The low levels of an electron and 7 charges in a centred hexagon

Centre 1 (charge 6) is at (0,0,0); centres 2–7 (charge −0.25) are at height z = 0, 3 from the z axis, at azimuths 0°, 60°, …, 300°. They are held fixed. An electron in ℝ³, at distances r₁, …, r₇ from them, has H = −½Δ − 6/r₁ + 0.25/r₂ + … + 0.25/r₇ in atomic units. Which levels lie below −1.125, and in what order?

Bounds are rounded outwards (lower ones down, upper ones up). Gaps come from the printed bounds.

The point group D₆h makes the sites within {2–7} equivalent. Its 12 symmetry sectors are named here by a function that belongs to each, about the centroid, (s) being the invariant one and φ the azimuth; (x,y), (xy), (xz) and (xyz) are 2-fold. The second level of (s) is called 2(s). One s orbital on each of the 7 sites spans 2×(s), (x,y), (xy) and (cos 3φ), and the 21 p orbitals span (s), 3×(x,y), 2×(z), 2×(xy), (xz), (xyz), (cos 3φ), (sin 3φ), (z cos 3φ) and (sin 6φ).

Charge 6 alone has shells at −18, −9/2 and −2, and the others add 0.500 at its site. First-order perturbation theory within each shell is uncertified, and its states, described in brackets, needn't resemble the true ones. Matched to each sector's levels by rank, it puts 1(s) (1s) near −17.50, 1(z) (2p) near −4.009, 2(s) (2s) near −4.000, 1(x,y) (2p) near −3.995, 3(s) (mostly 3d) near −1.557, 2(z) (3p) near −1.555, 1(xz) (3d) near −1.522, 2(x,y) (3p) near −1.483, 1(xy) (3d) near −1.475 and 4(s) (mostly 3s) near −1.471.

By Birman–Schwinger, the levels below −(1.5)²/2 are as many as the eigenvalues above 1.5 of Σ ZᵢPᵢₙ/n, where Zᵢ is site i's charge and Pᵢₙ projects on its shell n of Sturmians (hydrogen orbitals with exponent 1.5) in the inner product of −½Δ + 1.125. Past shell N, 0 ≤ 1/n ≤ 1/(N+1). The count is largest with 1/(N+1) for the charge 6 and 0 for the negative ones, and smallest the other way round. The larger count is finite once 6/(N+1) < 1.5, from N = 4 on. Interval arithmetic gives these numbers of levels in each sector, and of states in all:
N | (s) | (x,y) | (z) | (xy) | (xz) | others | states | time
2 | ≥2 | ≥1 | ≥1 | ≥0 | ≥0 | ≥0 | ≥5 | 20 ms
3 | ≥4 | ≥2 | ≥2 | ≥1 | ≥1 | ≥0 | ≥14 | 30 ms
4 | 4 | 2 | 2 | 1 | 1 | 0 | 14 | 80 ms
So exactly 14 states, not counting spin, lie below −1.125.

Moving the exponent from 1.5 until a count changes encloses each level E.
level | N=4 (0.3 s) | N=8 (0.5 s) | N=13 (3.4 s) | functions | last gap/(−E)
1(s) | [−18.1, −16.2] | [−18.00, −17.01] | [−17.77, −17.31] | 318 | 3%
2(s) | [−4.41, −3.59] | [−4.09, −3.82] | [−4.08, −3.91] | 318 | 4%
3(s) | [−1.92, −1.40] | [−1.63, −1.51] | [−1.580, −1.539] | 318 | 3%
4(s) | [−1.74, −1.27] | [−1.54, −1.40] | [−1.497, −1.438] | 318 | 4%
1(x,y) | [−4.46, −3.62] | [−4.21, −3.90] | [−4.057, −3.971] | 531 | 2%
2(x,y) | [−1.73, −1.28] | [−1.59, −1.41] | [−1.539, −1.461] | 531 | 5%
1(z) | [−4.50, −3.63] | [−4.22, −3.92] | [−4.070, −3.985] | 257 | 2%
2(z) | [−1.80, −1.36] | [−1.65, −1.49] | [−1.606, −1.534] | 257 | 5%
1(xy) | [−1.81, −1.32] | [−1.58, −1.45] | [−1.496, −1.471] | 529 | 2%
1(xz) | [−1.88, −1.38] | [−1.62, −1.50] | [−1.540, −1.519] | 426 | 1%
Of 37 pairs of levels in different sectors, these columns order 20, 20 and 25. N = 13 proves 1(s) < (2(s), 1(z), 1(x,y), not fully ordered) < (2(z), 3(s), 1(xz), 2(x,y), 4(s), 1(xy), not fully ordered).

The counts are also what Lehmann's method needs. If (H−λ)(H+1.125) is negative on the span of m independent trial functions of a sector, the top m of its counted levels lie above λ. With Ritz's upper bounds, even-tempered s, p, d and f Gaussians of that symmetry give
1(s) in [−17.50078, −17.49996], 2(s) in [−4.00089, −4.00008], 3(s) in [−1.5621, −1.5596] and 4(s) in [−1.4771, −1.4741] (118 functions, 24 s);
1(x,y) in [−3.99577, −3.99537] and 2(x,y) in [−1.4890, −1.4874] (126 functions, 73 s);
1(z) in [−4.00968, −4.00926] and 2(z) in [−1.5598, −1.5576] (51 functions, 13 s);
1(xy) in [−1.4795, −1.4766] (116 functions, 85 s);
1(xz) in [−1.5266, −1.5232] (54 functions, 42 s).
Taking the better of each pair of bounds, 1(s) < 1(z) < 2(s) < 1(x,y) < (3(s), 2(z), overlapping) < 1(xz) < 2(x,y) < (1(xy), 4(s), overlapping).

The first excitation, to 1(z), costs between 13.4 and 13.5. Among the pairs of levels in different sectors that the first-order estimate orders, these bounds confirm 35 and reverse none.

With all lengths times 1.5, N = 13 gives 1(s) in [−18.00, −17.36], 1(z) in [−4.29, −4.11], 2(s) in [−4.23, −4.05], 1(x,y) in [−4.29, −4.11], 3(s) in [−1.721, −1.665], 2(z) in [−1.742, −1.641], 1(xz) in [−1.714, −1.660], 2(x,y) in [−1.72, −1.61], 1(xy) in [−1.702, −1.646] and 4(s) in [−1.684, −1.604]. These enclosures don't show that any pair changes order.